Local energies of the spin-1 Heisenberg sawtooth chain with single-ion anisotropy

Each cell n ∈ ℤ has spins aₙ and bₙ of length 1 (ħ = 1), and

H = Σₙ [aₙ·bₙ + bₙ·aₙ₊₁ − 1.5 aₙ·aₙ₊₁ + (aᶻₙ)² + (bᶻₙ)²].

Bound the ground-state energy per cell, e, by Barta's inequality with Jastrow functions.

Bounds are rounded outwards (lower ones down, upper ones and ⟨H⟩ up), but values after ≈ are rounded to the nearest. Gaps come from the printed bounds.

Turning every aₙ by π about z leaves no positive off-diagonal element. The ground state is then nonnegative, so for any ψ > 0, e is an average of the local energy Hψ/ψ per cell over configurations, and at least its minimum. For spins of length s and z component m, put ψ = φ Π √binomial(2s, s + m). A step from m to m ± 1 then contributes s ∓ m in place of a square root. A pattern lists the sites in the order a₁, b₁, a₂, … and repeats. In patterns, +, 0 and − are m = 1, 0 and −1.

For φ = 1 the local energy is 2.5 on ++, −2.5 on +0, −5.5 on +−, −3.5 on 00 and −4 on +0+−, and a search of all patterns finds nothing lower than −5.5.

For φ = Πₙ u^((aᶻₙ)²) v^((bᶻₙ)²), lowering aᶻₙ and raising bᶻₙ multiplies φ by u^(−2aᶻₙ + 1) v^(2bᶻₙ + 1); lowering bᶻₙ and raising aᶻₙ₊₁, by u^(2aᶻₙ₊₁ + 1) v^(−2bᶻₙ + 1); lowering aᶻₙ and raising aᶻₙ₊₁, by u^(−2aᶻₙ + 2aᶻₙ₊₁ + 2) (with the values before the move).

pattern | local energy | at u = 15/16, v = 14/9
++ | 2.5 | 2.5000
+0 | −0.5 − 2u⁻¹v | −3.8185
+− | −1.5 − 4u⁻¹v⁻¹ | −4.2429
0+ | 1 − 2uv⁻¹ − 1.5u² | −1.5237
00 | −2uv − 1.5u² | −4.2350
+0−0 | 2.5 − 3u⁻² − 2u⁻¹v | −4.2319

Each piece of the local energy depends on at most three consecutive spins, so a configuration is a path through overlapping words, and the lowest is a cycle. The table shows a few, including the lowest from a search of them all, the pattern +−, so e ≥ −297/70 ≈ −4.2429.

For φ = Πₙ u^((aᶻₙ)²) v^(aᶻₙbᶻₙ + bᶻₙaᶻₙ₊₁) w^((bᶻₙ)²), lowering aᶻₙ and raising bᶻₙ multiplies φ by u^(−2aᶻₙ + 1) v^(−bᶻₙ₋₁ + aᶻₙ − bᶻₙ + aᶻₙ₊₁ − 1) w^(2bᶻₙ + 1); lowering bᶻₙ and raising aᶻₙ₊₁, by u^(2aᶻₙ₊₁ + 1) v^(−aᶻₙ + bᶻₙ − aᶻₙ₊₁ + bᶻₙ₊₁ − 1) w^(−2bᶻₙ + 1); lowering aᶻₙ and raising aᶻₙ₊₁, by u^(−2aᶻₙ + 2aᶻₙ₊₁ + 2) v^(−bᶻₙ₋₁ + bᶻₙ₊₁).

pattern | local energy | at u = 14/15, v = 3/4, w = 8/9
++ | 2.5 | 2.5000
+0 | −0.5 − 2u⁻¹vw | −1.9286
+− | −1.5 − 4u⁻¹v³w⁻¹ | −3.5340
0+ | 1 − 2uvw⁻¹ − 1.5u² | −1.8817
00 | −2uv⁻¹w − 1.5u² | −3.5190
+0−0 | 2.5 − 3u⁻² − 2u⁻¹v⁻¹w | −3.4836

With words of five spins, the search finds no cycle below the pattern +−, so e ≥ −6333/1792 ≈ −3.5340.

A matrix-product state of bond dimension 32 gives e ≤ −3.036. Each row below optimizes one factor for every product of z components of its type and of even degree. Distances count places in the order above. The factors printed above were simplified, so a row of the same type can do better. A gap is the distance to −3.036 as a fraction of that bound's depth below the infinite-temperature energy of 4/3.

products | factors | e ≥ | gap | some lowest patterns | ⟨H⟩ in ψ | time
one site | 2 | −4.239 | 28% | 00, −+, +0−0 | −2.132 | 0.01 s
pairs, distance ≤ 1 | 4 | −3.517 | 11% | 00, −+, +0−0 | −2.880 | 0.03 s
pairs, distance ≤ 2 | 6 | −3.389 | 8.1% | 00, −+, ++−− | −2.824 | 0.06 s
pairs, distance ≤ 3 | 8 | −3.271 | 5.4% | +−, 00, −+ | −2.948 | 0.5 s
degree ≤ 4, distance ≤ 1 | 6 | −3.455 | 9.6% | +−, 00, −+ | −2.887 | 0.03 s
degree ≤ 4, distance ≤ 2 | 16 | −3.312 | 6.3% | +−, 00, −+ | −2.864 | 0.1 s

So local energies and that state give −3.271 ≤ e ≤ −3.036. The lower bound comes from the optimized factors of the row “pairs, distance ≤ 3”, by a separate certificate that is not printed. For comparison, locally translation-invariant density matrices on six spins give e ≥ −3.183 (1 s), a gap of 0.147, which is 1.6 times narrower than the 0.235 of local energies. Altogether, with those density matrices, −3.183 ≤ e ≤ −3.036.